Band minimum with Rashba spin–orbit coupling, in a hexagonal lattice with plane group p31m

A spin-½ particle in the infinite plane has H = p² + p₁σy − p₂σx + V, where p₁ and p₂ are the components of −i∇ along ∇x and across it (on the side of ∇y), and

V = −0.3 C₁ + 0.3 C₂ − 0.2 C₃
C₁ = cos(2x − y) + cos(x − 2y) + cos(x + y)
C₂ = cos 2x + cos 2y + cos(2x − 2y)
C₃ = sin(3x − 2y) + sin(3x − y) − sin(2x − 3y) − sin(2x + y) − sin(x − 3y) − sin(x + 2y)

The coordinates are the phases bᵢ·r of the cell's reciprocal basis, so ∇² = ∂x² + ∂x∂y + ∂y², with energies in units of ħ²b₁²/2m. Reciprocal vectors G = (h, j) have integer entries, and |G|² = h² + hj + j². Bound its least energy E₁ over all Bloch vectors.

Bounds are rounded outwards (lower ones down, upper ones up), and squared distances are rounded up. Percentages come from the printed numbers.

Term by term V ≥ −(0.3×3 + 0.3×3 + 0.2×6) = −3, and subdividing the cell proves V ≥ v = −1.36. First bound E₀, the least energy of p² + V, whose eigenfunction is positive and so fully symmetric.

function | t = p² | mean square
f₁ = 1 | 0 | 1
f₂ = cos x + cos y + cos(x − y) | 1 | 3/2
f₃ = cos(2x − y) + cos(x − 2y) + cos(x + y) | 3 | 3/2
f₄ = cos 2x + cos 2y + cos(2x − 2y) | 4 | 3/2
f₅ = cos(3x − 2y) + cos(3x − y) + cos(2x − 3y) + cos(2x + y) + cos(x − 3y) + cos(x + 2y) | 7 | 3
f₆ = sin(3x − 2y) + sin(3x − y) − sin(2x − 3y) − sin(2x + y) − sin(x − 3y) − sin(x + 2y) | 7 | 3
f₇ = cos 3x + cos 3y + cos(3x − 3y) | 9 | 3/2
f₈ = cos(4x − 2y) + cos(2x − 4y) + cos(2x + 2y) | 12 | 3/2
f₉ = cos(4x − 3y) + cos(4x − y) + cos(3x − 4y) + cos(3x + y) + cos(x − 4y) + cos(x + 3y) | 13 | 3
f₁₀ = sin(4x − 3y) + sin(4x − y) − sin(3x − 4y) − sin(3x + y) − sin(x − 4y) − sin(x + 3y) | 13 | 3
f₁₁ = sin(5x − 3y) + sin(5x − 2y) − sin(3x − 5y) − sin(3x + 2y) − sin(2x − 5y) − sin(2x + 3y) | 19 | 3

C₁f₁ = f₃
C₂f₁ = f₄
C₃f₁ = f₆
Vf₁ = −0.3 f₃ + 0.3 f₄ − 0.2 f₆
C₁f₃ = (3/2) f₁ + f₃ + f₇ + (1/2) f₈
C₂f₃ = f₂ + (1/2) f₅ + (1/2) f₉
C₃f₃ = −(1/2) f₆ + (1/2) f₁₀ + (1/2) f₁₁
Vf₃ = −0.45 f₁ + 0.3 f₂ − 0.3 f₃ + 0.15 f₅ + 0.1 f₆ − 0.3 f₇ − 0.15 f₈ + 0.15 f₉ − 0.1 f₁₀ − 0.1 f₁₁

Orthogonal to f₁ and f₃, p² + V ≥ t + v ≥ 1 − 1.36 = −0.36. So E = −0.394 is a lower bound if the Schur complement of p² + V − E on f₁ and f₃ is nonnegative. Each other function lowers that by at most the product of its couplings over t + v − E, which leaves [[a, b], [b, c]], with
a = 0.394 − 0.135/3.034 − 0.12/6.034 ≥ 0.3296
c = 4.641 − 0.135/0.034 − 0.0975/6.034 − 0.135/8.034 − 0.03375/11.034 − 0.0975/12.034 − 0.03/18.034 ≥ 0.6246
|b| = |−0.45 + 0.06/6.034| ≤ 0.4401
As a > 0 and ac ≥ b², E₀ ≥ −0.394. From above, f₁ + u f₃ has energy (−0.9 u + 4.05 u²)/(1 + 1.5 u²), and u = 0.11 gives E₀ ≤ −0.049. More functions give −0.0988 ≤ E₀ ≤ −0.0987.

Without V the least energy is min [p² − |p|] = −0.25, so E₁ ≥ −1.610. Multiplying the minimizing spinor plane wave by that eigenfunction gives E₁ ≤ E₀ − 0.25 ≤ −0.348. Completing squares, H = (p₁ + 0.5σy)² + (p₂ − 0.5σx)² − 0.5 + V. A gauge field, even a matrix one, can't bring the kinetic energy below that of the spinor's modulus, so this diamagnetic inequality gives E₁ ≥ E₀ − 0.5 ≥ −0.599. Or give a share s of p² to the spin terms and the rest to V, and add the two parts' least energies. These rows include the best of s = 0.1, 0.2, …, 0.9:

s | spin part ≥ | lattice part ≥ | E₁ ≥
0.4 | −0.625 | −0.173 | −0.798
0.6 | −0.417 | −0.273 | −0.690
0.8 | −0.313 | −0.511 | −0.824

V's symmetries, with the spin turned to match, and time reversal leave 1/12 of the zone, a triangle with corners Γ = (0, 0), M = (1/2, 0) and K = (1/3, 1/3). Keep 146 spinor waves, and use H ≥ p² − |p| − 1.36 on the rest, with |p| ≥ |G| − max |k|, in a Schur complement at energy 0.4, to get a lower matrix. Cut the domain into cells, and let μ be the lower matrix's least eigenvalue at k, which is at most the lowest band there. For any point c, μ − |k − c|² is concave in k, so its least value at the corners bounds the whole cell. With rounded entries, eight triangles give E₁ ≥ −0.386:

corners | μ there | c | squared distance to c | least difference
Γ, (1/4, 0), (1/6, 1/6) | −0.236, −0.326, −0.337 | (0.19, 0.13) | 0.078, 0.013, 0.002 | −0.339
(1/6, 1/6), (1/3, 1/12), (1/4, 1/4) | −0.337, −0.362, −0.372 | (0.27, 0.21) | 0.018, 0.013, 0.002 | −0.375
(1/4, 0), M, (1/6, 1/6) | −0.326, −0.372, −0.337 | (0.4, 0.05) | 0.033, 0.008, 0.041 | −0.380
(1/4, 1/4), (1/3, 1/12), (1/3, 5/24) | −0.372, −0.362, −0.376 | (0.32, 0.21) | 0.004, 0.015, 0.001 | −0.377
(1/4, 1/4), (1/3, 5/24), K | −0.372, −0.376, −0.381 | (0.32, 0.3) | 0.011, 0.008, 0.002 | −0.384
(1/3, 1/12), (5/12, 1/6), (1/3, 5/24) | −0.362, −0.377, −0.376 | (0.38, 0.18) | 0.017, 0.002, 0.002 | −0.379
(1/3, 1/12), M, (5/12, 1/6) | −0.362, −0.372, −0.377 | (0.45, 0.1) | 0.016, 0.008, 0.004 | −0.381
(1/3, 5/24), (5/12, 1/6), K | −0.376, −0.377, −0.381 | (0.37, 0.27) | 0.008, 0.009, 0.004 | −0.386

Ritz's value at K gives E₁ ≤ −0.380141. The slack is the distance to the best upper bound, as a share of E₀ − E₁ ≈ 0.281. Now bisect the worst cell repeatedly, each half keeping its parent's bound if that is better. Here the corner values and distances aren't rounded.

method | E₁ ≥ | slack | time
diamagnetic | −0.599 | 78% | –
sharing, s = 0.6 | −0.690 | 110% | –
one triangle | −0.410 | 11% | 27 ms
eight triangles | −0.3840 | 1.4% | 0.3 s
30 triangles | −0.380241 | 0.036% | 0.98 s

So −0.380241 ≤ E₁ ≤ −0.380141. At Γ the band is at least −0.236, so the minimum isn't there. The spin terms gain between 1.12 and 1.13 times what they do without V. At other couplings:

spin–orbit terms times | E₀ − E₁ | without V | a near-best k
0.5 | [0.066, 0.067] | 0.063 | (0.15, 0.15)
1 | [0.281, 0.282] | 0.250 | (0.33, 0.33)
1.5 | [0.646, 0.647] | 0.563 | (0.10, 0.10)